Electron capture from Li²⁺ (n = 1) into Cl¹⁶⁺ (n = 4)

An electron in ℝ³ has H = −½Δ − 17/r_A − 3/r_B in atomic units, with A and B fixed R apart. In ξ = (r_A+r_B)/R and η = (r_B−r_A)/R, the level 4fσ of ClLi¹⁹⁺ has axial angular momentum m = 0, no node in ξ and 3 nodes in η, and 5gσ has one more in η (the names are those of the united atom). How close do their energies E come for 2.5 ≤ R ≤ 3.5?

Bounds are rounded outwards (lower ones down, upper ones up). Percentages and the tables' bounds on the gap come from the printed numbers.

A's n = 4 parabolic state with n₁ = 0, n₂ = 3 has E ≈ −289/32 − 3/R − 54/(17R²) − 3.239/R³, and B's n = 1 state with n₂ = 0 has E ≈ −9/2 − 17/R. To order 1/R these uncertified curves meet at 14/(145/32) = 3.09, and with all their terms at 2.74. Their combinations have 3 + 0 = 3 or 4 nodes in η.

With E = −2p²/R², 2r_Ar_B(H−E) is the sum of X = −∂(ξ²−1)∂ + p²(ξ²−1) − 20Rξ on ξ > 1 and Y = −∂(1−η²)∂ + p²(1−η²) − 14Rη on |η| < 1. Both levels use X's lowest eigenvalue α, with Y's fourth or fifth β. Those never coincide, so 4fσ and 5gσ can't cross. As α + β grows with p and vanishes at a level, the level is above a trial energy exactly when α + β > 0 there. On Laguerre and Legendre series, X and Y are diagonal plus a sum of squares. Dropping the squares beyond a cut gives exact floors under α and β, and zeroing the coefficients beyond it gives ceilings.
At R = 3 and p = 6.8, 4fσ has α ≤ −50 and β ≤ 49, so α + β ≤ −1, and 5gσ has α ≥ −50.4 and β ≥ 50.6, so α + β ≥ 0.2. In Y, 46.24(1−η²) − 42.00η crests at η = −0.45 with the value 55.8, 7.0 above 4fσ's β ≈ 48.8, so the electron has to tunnel from B to A.

At 3, cuts at N Laguerre and L Legendre terms give:
N | L | 4fσ | 5gσ | apart by at least | time
2 | 6 | [−53.3, −10.2] | [−39.2, −7.6] | overlap | 10 ms
2 | 8 | [−18.9, −10.3] | [−13.0, −9.2] | overlap | 10 ms
2 | 10 | [−11.46, −10.52] | [−10.33, −10.04] | 0.19 | 10 ms
2 | 12 | [−10.78, −10.66] | [−10.24, −10.13] | 0.42 | 10 ms
3 | 14 | [−10.680, −10.678] | [−10.145, −10.143] | 0.533 | 10 ms

From 2.5 to 3.5 the two trade places. The last column has each one's probability (uncertified) of being on B's side of the crest in Y's potential.
R | 4fσ | 5gσ | gap ≤ | on B
2.5 | [−11.8, −11.7] | [−10.6, −10.5] | 1.3 | 0.60, 0.37
2.7 | [−11.22, −11.21] | [−10.47, −10.46] | 0.76 | 0.50, 0.47
3 | [−10.6783, −10.6782] | [−10.1434, −10.1433] | 0.535 | 0.19, 0.77
3.3 | [−10.40, −10.39] | [−9.71, −9.70] | 0.70 | 0.03, 0.94
3.5 | [−10.28, −10.27] | [−9.42, −9.41] | 0.87 | 0.01, 0.97

A table says nothing between its rows, but the product RE falls as R grows, by the virial theorem. So on a stretch [x, y] the gap is at least (y × 5gσ's floor at y − x × 4fσ's ceiling at x)/y. For instance,
on [3.32, 3.5], (3.32×10.37 − 3.5×9.42)/3.5 ≥ 0.416;
on [3.19, 3.32], (3.19×10.47 − 3.32×9.68)/3.32 ≥ 0.380;
on [3.09, 3.19], (3.09×10.57 − 3.19×9.88)/3.19 ≥ 0.358;
on [3.005, 3.09], (3.005×10.67 − 3.09×10.02)/3.09 ≥ 0.356;
on [2.922, 3.005], (2.922×10.78 − 3.005×10.14)/3.005 ≥ 0.342;
on [2.83, 2.922], (2.83×10.94 − 2.922×10.25)/2.922 ≥ 0.345;
on [2.53, 2.71], (2.53×11.64 − 2.71×10.46)/2.71 ≥ 0.406;
on [2.5, 2.53], (2.5×11.72 − 2.53×10.58)/2.53 ≥ 1.00.
9 stretches prove a gap of at least 0.300, 29 stretches (0.4 s) prove 0.500, and 56 stretches (0.8 s) prove 0.525. So the least gap is in [0.525, 0.535], which fixes it to 1.9%; its top end is 12% of Li²⁺'s n = 1 binding energy.